Glauber dynamics of the hard-core gas on the square bilayer

Every site of the square bilayer (each site has 4 in-plane bonds and 1 interlayer bond) has a particle (●) or none (○). A configuration's weight has a factor 0 per bond with both ends occupied and 1/3 per particle. At rate 1 each site is redrawn given the rest. Bound the generator's least nonzero decay rate Δ, for all large periodic systems whose sides are multiples of 6 cells.

All bounds and ranges are rounded outwards (lower limits down, upper ones up). The percentage width comes from the printed bounds.

Dobrushin's bound. A one-site difference between two coupled copies heals at rate 1. It spreads to a neighbour no faster than its influence, the total variation by which it changes that neighbour's law. So Δ ≥ 1 − Σ influence. Throughout, outside neighbours are treated as independent, even if shared or adjacent, which only adds cases. A site's law, as one neighbour (the partner) changes, with one row for each value of its odds:
other neighbours | odds ●:○ without the partner | P(●) if the partner is ●, ○ | influence
in-plane bond:
in-plane ●●●, interlayer ● | 0:1 | 0, 0 | 0
in-plane ○○○, interlayer ○ | 1:3 | 0, 1/4 | 1/4
interlayer bond:
in-plane ●●●● | 0:1 | 0, 0 | 0
in-plane ○○○○ | 1:3 | 0, 1/4 | 1/4
Here 1 − (4·1/4 + 1·1/4) is −1/4, so it fails.

Pairs. Minus the generator is a sum H of projectors hₓ = 1 − (conditional average over site x), which commute unless adjacent, so H² ≥ H + Σ{h,h′} over bonds. Also {h,h′} ≥ −c(h + h′), with c the two sites' maximal correlation given the rest. The largest distinct values:
bond | their odds without each other | joint weights | c²
in-plane | 1:3, 1:3 | [[0,1], [1,3]] | 1²/(1·4·1·4) = 1/16
interlayer | 1:3, 1:3 | [[0,1], [1,3]] | 1²/(1·4·1·4) = 1/16
So the largest c on each bond equals the largest influence, and this gains nothing on Dobrushin.

Clusters. A semidefinite program shares the products in H² among the bonds and the connected sets of k sites, so that each set's Σb{h,h′} + Σah is ≥ 0 for every boundary. Then Δ ≥ 1 − Σa, summed over the sets that contain a site.
k | shapes | boundary cases | Δ ≥ (each a constant) | Δ ≥ (each a depends on the neighbours) | unknowns in the latter | seconds
2 | 2 | 4 | fails (≈ −0.25) | fails (≈ −0.25) | 2 | 0.01
3 | 2 | 16 | fails (≈ −0.092) | fails (≈ −0.092) | 12 | 0.02
4 | 7 | 66 | 0.0338 | 0.0338 | 42 | 0.06
5 | 13 | 305 | 0.134 | 0.134 | 146 | 0.5
Without the positive products of non-neighbours, k = 5 gives none.

Upper bound. Δ ≤ ⟨H²⟩/⟨H⟩ for any test function. Take Σεₓuₓ, with u = 1, 0 on ●, ○ and ε alternating in sign. With dₓ = hₓuₓ, the ratio is 1 + 2Σ_bonds Re(ε*ε′)⟨dd′⟩/Σ_sites |ε|²⟨d²⟩. Each average lies between its extremes over all boundary conditions of a surrounding patch:
patch | ⟨d²⟩ | ⟨dd′⟩ in-plane | ⟨dd′⟩ interlayer | Δ ≤
10 sites (0.02 s) | 0.054 to 0.188 | 0.006 to 0.0376 | 0.0063 to 0.0376 | 0.839
14 sites (0.03 s) | 0.054 to 0.174 | 0.006 to 0.0376 | 0.0063 to 0.0376 | 0.826
20 sites (0.7 s) | 0.054 to 0.124 | 0.006 to 0.0299 | 0.0063 to 0.0295 | 0.756
Per cell, the last is 1 + (−8·0.006 − 2·0.0063)/(2·0.124). So 0.134 ≤ Δ ≤ 0.756, a width of 82% of the upper bound.